The one-dimensional soft-Coulomb model of [H–Li–He–H]³⁺

Four electrons on a continuous line repel by w(r) = 1/√(r² + 1), in atomic units. Fixed nuclei of charges 1, 3, 2 and 1 at x = −3.75, −1.25, 1.25 and 3.75 attract each with v(x) = −1/√((x + 3.75)² + 1) − 3/√((x + 1.25)² + 1) − 2/√((x − 1.25)² + 1) − 1/√((x − 3.75)² + 1). E is the lowest singlet. Nuclear repulsion is not included.

Bounds, including those on v and orbital energies, are rounded outwards (lower ones down, upper ones up). Gaps come from the printed numbers.

Cutting the line at ±9 with Neumann conditions can only lower E, and v ≥ −0.844 outside. With one, two, three or four electrons out there, their repulsion dropped and the rest bounded as below, the energy is at least −9.094 − 0.844 = −9.938, −6.824 − 2 × 0.844 = −8.512, −3.760 − 3 × 0.844 = −6.292 or −4 × 0.844 = −3.376. So a lower bound for |x| < 9 holds on the whole line, up to −9.938.

At the nuclei, v(−3.75) = −1 − 3/√7.25 − 2/√26 − 1/√57.25 = −2.639, v(−1.25) = −1/√7.25 − 3 − 2/√7.25 − 1/√26 = −4.310, v(1.25) = −1/√26 − 3/√7.25 − 2 − 1/√7.25 = −3.682 and v(3.75) = −1/√57.25 − 3/√26 − 2/√7.25 − 1 = −2.463. Inside the cuts, orbitals 1 to 4 have energies of at least −3.760, −3.199, −2.651, −2.269. Dropping w gives E ≥ −2 × 3.760 − 2 × 3.199 = −13.918.

A preliminary trial state gives E ≤ −10.8. Bazley's inequality w ≥ P[P(w + c)⁻¹P]⁻¹P − c holds for any projection P and shift c > 0. If P keeps the orbital products with energy under the cutoff −10.8 + 6c, all others stay at or above −10.8, and a finite matrix gives the bound. Projected singly, the pairs in the orbitals (1,1,2,2), even or odd under exchange, would trade means for harmonic means:
pair | number | ⟨w⟩ | 1/⟨1/(w + 0.1)⟩ − 0.1
(1,1) even | 1 | 0.740 | 0.677
(1,2) odd | 3 | 0.546 − 0.100 ≈ 0.446 | 0.407
(1,2) even | 1 | 0.546 + 0.100 ≈ 0.646 | 0.560
(2,2) even | 1 | 0.613 | 0.500
First order is about −13.918 + 0.740 + 3 × 0.446 + 0.646 + 0.613 ≈ −10.581. The cutoff −10.2 keeps 98 singlets and gives −10.822. The best trial state's main configurations in the first eight orbitals have these uncertified weights.
orbitals | energy | in that matrix's lowest state | in the best trial state
(1,1,2,2) | −2 × 3.760 − 2 × 3.199 = −13.918 | 0.7507 | 0.7462
(1,1,2,4) | −2 × 3.760 − 3.199 − 2.269 = −12.988 | 0.1466 | 0.1490
(1,2,2,3) | −3.760 − 2 × 3.199 − 2.651 = −12.809 | 0.0631 | 0.0635
(1,1,2,3) | −2 × 3.760 − 3.199 − 2.651 = −13.370 | 0.0200 | 0.0198
(1,1,3,3) | −2 × 3.760 − 2 × 2.651 = −12.822 | 0.0078 | 0.0081
(1,2,3,4) | −3.760 − 3.199 − 2.651 − 2.269 = −11.879 | 0.0023 | 0.0024
(1,2,3,3) | −3.760 − 3.199 − 2 × 2.651 = −12.261 | 0.0018 | 0.0019
all others | – | 0.0077 | 0.0091

Rayleigh–Ritz with walls at ±9 gives upper bounds, and gaps are relative to w's effect, 3.11.
c | cutoff | Neumann states | lower | upper | gap | time
0.1 | −10.2 | 98 | −10.822 | −10.809 | 0.42% | 60 ms
0.3 | −9 | 261 | −10.8151 | −10.8109 | 0.14% | 0.10 s
0.7 | −6.6 | 1179 | −10.81225 | −10.81142 | 0.027% | 0.73 s
So −10.81225 ≤ E ≤ −10.81142. Removing electrons in turn (the least spin is lowest, by Lieb–Mattis) leaves [H–Li–He–H]⁴⁺ in [−9.09298, −9.09251], costing 1.71844 to 1.71974, then [H–Li–He–H]⁵⁺ in [−6.82364, −6.82363], costing 2.26887 to 2.26935, then [H–Li–He–H]⁶⁺ in [−3.75952, −3.75951], costing 3.06411 to 3.06413.

Moving the four nuclei gives:
spacings | nuclear repulsion | that plus E
1.5, 1.5, 1.5 | 11w(1.5) + 5w(3) + w(4.5) = 7.8998 | [−4.9244, −4.9232]
2, 2, 2 | 11w(2) + 5w(4) + w(6) = 6.2964 | [−5.4164, −5.4143]
2.5, 2.5, 2.5 | 11w(2.5) + 5w(5) + w(7.5) = 5.198042 | [−5.61421, −5.61337]
3, 3, 3 | 11w(3) + 5w(6) + w(9) = 4.4109 | [−5.7004, −5.6963]
4, 4, 4 | 11w(4) + 5w(8) + w(12) = 3.3711 | [−5.7736, −5.7691]
The total falls at each step outwards.